8 + 1 unequal charges on the sphere S² with the Riesz repulsion 1/r²

9 classical particles lie on the unit sphere in ℝ³: 8 of kind A with charge q = 1 and 1 of kind B with charge q = 10. A pair at chord distance r has the energy qq′ times 1/r². Enclose the lowest total energy E₀.

Bounds are rounded outwards (lower ones down, upper ones up) after allowing for numerical error, which can move even a round value. Unless stated otherwise, gaps come from the printed bounds.

With t = x·y = 1 − r²/2, two unit charges have f(t) = 1/(2 − 2t). The zonal polynomials of S² are P₁ = t, P₂ = (3t² − 1)/2, P₃ = (5t³ − 3t)/2, P₄ = (35t⁴ − 30t² + 3)/8, … By the addition theorem, Σ_ij z_i z_j P_k(t_ij) ≥ 0 for any weights z.

First take z = q. Then any h = Σ c_k P_k ≤ f with c₁, c₂, … ≥ 0 gives E₀ ≥ [324c₀ − 108h(1)]/2, as Σq = 18 and Σq² = 108. That is the Delsarte–Yudin problem for M = 3 equal particles. If their low multipoles vanished, a particle's partners would have Σ t^j = M⟨t^j⟩ − 1, with the uniform average ⟨t^j⟩, that is −1, 0, … The best h of degree m touches f at the nodes t of their Gauss or Radau rule, with weights w, and proves 54 Σ w f. The table uses the unrounded t and w.
m | t (w) | f(t) | lower bound
1 | −1/2 (2) | 0.3333 | 35.9

A single h touches f at the same t for all pairs, whatever their charges. Instead give pairs of the kinds a and b their own h_ab = c_ab + Σ G_k[a, b] P_k ≤ f. If the matrices G_k are positive semidefinite, each multipole term T_k = ½ Σ_ij q_i q_j G_k[a_i, a_j] P_k(t_ij) is nonnegative, and E is a constant plus Σ_pairs qq′(f − h_ab) + Σ T_k. A certificate of degree 3, checked in interval arithmetic, is
h_AA = 0.73343 + 0.9041 P₁ + 0.5544 P₂ + 0.2737 P₃
h_AB = 0.50292 + 0.3162 P₁ + 0.0413 P₂ − 0.0219 P₃
The lone B has no pair of its own, and G_k[B, B] = 0.1106, 0.0031, 0.0018. The G_k pass an exact positivity test, with determinants 1.1×10⁻⁵, 1.3×10⁻⁵, 1.3×10⁻⁵. The constant is qq′c_ab for each pair, less ½q² Σ_k G_k[a, a] for each particle:
E₀ ≥ 28 × 0.73343 + 80 × 0.50292 − 4 × 1.7322 − 50 × 0.1155 = 48.06584.

Semidefinite programs give the best certificates. The middle columns are the dual optimum's nearest shell with at least 0.05 partners, as t (partners), and are uncertified.
degree | A around A | A around B | lower bound | seconds
1 | 0.105 (7) | −0.466 (8) | 42.93 | 0.06
2 | 0.338 (5.89) | −0.484 (8) | 45.84 | 0.09
3 | 0.452 (4.4) | −0.295 (6.39) | 48.072 | 0.1
4 | 0.504 (3.78) | −0.265 (5.9) | 48.628 | 0.2
7 | 0.494 (3.85) | −0.229 (5.46) | 48.646 | 0.2
14 | 0.497 (3.8) | −0.234 (5.51) | 48.653 | 0.5

The best of 800 numerical descents (point group C2v) has its nearest pairs in these ranges (up to four in a row).
pairs | t (partners) | energy of all such pairs
A around A | 0.61 to 0.54 (2.25), 0.45 (0.5), 0.38 (1), −0.2 (1) | 19.811
A around B | −0.19 (4), −0.43 (2), −0.9 (2) | 29.092
So 48.653 ≤ E₀ ≤ 48.903. Relative to the upper bound, the gap is 27% with a single h of degree 1, and with matrices 12% at degree 1, 6.3% at 2, 1.7% at 3, 0.56% at 4, 0.53% at 7 and 0.51% at 14.

From unrounded values, the last gap comes from f − h on AA pairs (37%), T₂ (20%), T₄ (13%), T₉ (13%) and other terms, each no larger (17% in all). In the degree-14 certificate, the top eigenvectors of G₁, G₂, …, times the charges, weight a B 3.45, 0.75, −0.95, −1.07, 1.28 times as much as an A, against the charge ratio 10.